Ground-state bootstrap of a soft mode with two components

On the whole of ℝ², with ħ = 1, H = ½(p_x² + p_y²) + V and
  V = 3(x² + y²) + (x² + y²)² + x²y² − 0.5(x + y) + x².
Bound the ground energy E₀ on both sides.

Bounds, including derived ones, are rounded outwards (lower ones down, upper ones up). Widths, growth factors and percentages come from the printed numbers, and keep two significant digits.

Expanded, V = x⁴ + 3x²y² + y⁴ + 4x² + 3y² − 0.5x − 0.5y. The partial derivatives of V are
  V_x = 4x³ + 6xy² + 8x − 0.5
  V_y = 6x²y + 4y³ + 6y − 0.5
Stationarity, ⟨[H, O]⟩ = 0, gives
  O = xp_x: ⟨p_x²⟩ = 4⟨x⁴⟩ + 6⟨x²y²⟩ + 8⟨x²⟩ − 0.5⟨x⟩
  O = yp_y: ⟨p_y²⟩ = 6⟨x²y²⟩ + 4⟨y⁴⟩ + 6⟨y²⟩ − 0.5⟨y⟩
  O = p_x: 4⟨x³⟩ + 6⟨xy²⟩ + 8⟨x⟩ − 0.5 = 0
  O = p_y: 6⟨x²y⟩ + 4⟨y³⟩ + 6⟨y⟩ − 0.5 = 0
So E₀ = ⟨ε⟩, with ε = 3x⁴ + 9x²y² + 3y⁴ + 8x² + 6y² − 0.75x − 0.75y.

Every state has ⟨O†O⟩ ≥ 0, and the ground state also has ⟨O†[H, O]⟩ ≥ 0, as O cannot lower its energy. For O = ∂_x + W, with a polynomial W, these are ⟨P⟩ ≥ 0 and ⟨N⟩ ≥ 0, where
  P = xV_x + W² − W_x, N = ½V_xx − 2WV_x + 0.5|∇W|², and likewise in the other variables.

From below:
  O = ∂_x − 0.16 + 3.1x + 0.06x² + 0.04xy + 0.06y²: P₁ = 4.0036x⁴ + 0.0048x³y + 6.0088x²y² + 0.0048xy³ + 0.0036y⁴ + 0.372x³ + 0.248x²y + 0.372xy² + 17.5908x² − 0.0128xy − 0.0192y² − 1.612x − 0.04y − 3.0744
  O = ∂_y − 0.18 + 2.7y + 0.08x² + 0.03xy + 0.08y²: P₂ = 0.0064x⁴ + 0.0048x³y + 6.0137x²y² + 0.0048xy³ + 4.0064y⁴ + 0.432x²y + 0.162xy² + 0.432y³ − 0.0288x² − 0.0108xy + 13.2612y² − 0.03x − 1.632y − 2.6676
  ε − 0.5P₁ − 0.5P₂ = 0.995x⁴ − 0.0048x³y + 2.98875x²y² − 0.0048xy³ + 0.995y⁴ − 0.186x³ − 0.34x²y − 0.267xy² − 0.216y³ − 0.781x² + 0.0118xy − 0.621y² + 0.071x + 0.086y + 2.871
This equals 2.705 + vᵀGv, where the positive pivots of G's Gaussian elimination show that it is a sum of squares:
  v = (y², xy, x², y, x, 1), G = [0.995, −0.0024, 0.88, −0.108, −0.078, −0.36; −0.0024, 1.22875, −0.0024, −0.0555, −0.056, −0.01; 0.88, −0.0024, 0.995, −0.114, −0.093, −0.4; −0.108, −0.0555, −0.114, 0.099, 0.0159, 0.043; −0.078, −0.056, −0.093, 0.0159, 0.019, 0.0355; −0.36, −0.01, −0.4, 0.043, 0.0355, 0.166], pivots ≈ 1.0, 1.2, 0.22, 0.083, 0.0076, 0.0042
Hence E₀ ≥ 2.705.

From above:
  O = ∂_x + 3.4x: N₃ = −27.2x⁴ − 40.8x²y² − 48.4x² + 3y² + 3.4x + 9.78
  O = ∂_y + 3.1y: N₄ = −37.2x²y² − 24.8y⁴ + 3x² − 31.2y² + 3.1y + 7.805
  −ε − 0.16N₃ − 0.18N₄ − 0.02V_x − 0.03V_y = 1.352x⁴ + 4.224x²y² + 1.464y⁴ − 0.08x³ − 0.18x²y − 0.12xy² − 0.12y³ − 0.796x² − 0.864y² + 0.046x + 0.012y − 2.9447
This equals −3.09 + vᵀGv:
  v = (y², xy, x², y, x, 1), G = [1.464, 0, 1.3, −0.06, −0.072, −0.45; 0, 1.624, 0, 0.012, −0.071, 0; 1.3, 0, 1.352, −0.019, −0.04, −0.42; −0.06, 0.012, −0.019, 0.036, 0, 0.006; −0.072, −0.071, −0.04, 0, 0.044, 0.023; −0.45, 0, −0.42, 0.006, 0.023, 0.1453], pivots ≈ 1.5, 1.6, 0.20, 0.028, 0.033, 0.0019
Hence E₀ ≤ 3.09.

Give weight 1 to x and y and weight 2 to each momentum. Both conditions, for all O up to a total weight, and stationarity, for products of two such O, form a semidefinite program in the moments. Its least and greatest ⟨H⟩ bound E₀, and its duals are checked exactly. The width between the bounds is relative to the zero-point energy, E₀ − min V ≈ 2.92.

constraints | free moments | lower | upper | width | seconds
⟨V⟩ with position moments only | 14 | −0.0364 | none | — | 0.008
weight 2, without ⟨O†[H, O]⟩ ≥ 0 | 11 | 2.74 | none | — | 0.02
weight 2 (8 operators) | 17 | 2.74 | 3.06 | 0.11 | 0.02
weight 3 (16 operators) | 35 | 2.87912 | 2.8848 | 0.0019 | 0.06
weight 4 (30 operators) | 52 | 2.87937119 | 2.879390 | 6.4×10⁻⁶ | 0.3
weight 5 (50 operators) | 85 | 2.87937157 | 2.87937158 | 3.4×10⁻⁹ | 2

Trial states give E₀ ≤ 2.8811 (Hartree product) and E₀ ≤ 2.87937158 (44 oscillator states a variable). The bootstrap's upper bound passes the first at weight 4.

With constraints left out at weight 3, each bound's distance from the opposite end of the best interval, [2.87937157, 2.87937158], grows by the factor in brackets:

restriction | lower | upper
momenta appear in no product | 2.8778 (×6.2) | 3.05 (×31)
no O above weight 2 mixes variables | 2.851 (×110) | 2.920 (×7.5)
⟨O†O⟩ only without momenta | 1.60 (×5100) | 3.05 (×31)
⟨O†[H, O]⟩ ≥ 0 only to weight 2, stationarity kept | 2.74 (×550) | 3.06 (×33)
no O of weight 3 acts on x | 2.803 (×300) | 2.977 (×18)

The same constraints bound other means. The further columns are uncertified.

mean of | certified at weight 3 | a loose optimum at weight 2, without ⟨O†[H, O]⟩ ≥ 0 | Hartree product state
x | [0.04610, 0.04700] | 0.045 | 0.046
y | [0.0561, 0.0574] | 0.054 | 0.056
x² | [0.15386, 0.15463] | 0.16 | 0.15
y² | [0.1702, 0.1715] | 0.19 | 0.17
xy | [0.00204, 0.00287] | 0.0022 | 0.0026
x⁴ | [0.0696, 0.0718] | 0.058 | 0.070
p_x² | [1.6437, 1.6485] | 1.54 | 1.65

The covariance of x and y is in [−0.00066, 0.00029], which leaves its sign open. A Gaussian with variances 0.15 and 0.17, centred at (0.05, 0.06), gives E₀ ≤ 2.88400, above the best upper bound by 0.16% of the zero-point energy. The harmonic approximation min V + ½Σω, with min V ≈ −0.036 and ω ≈ 2.47, 2.84, gives 2.619, which is provably too low.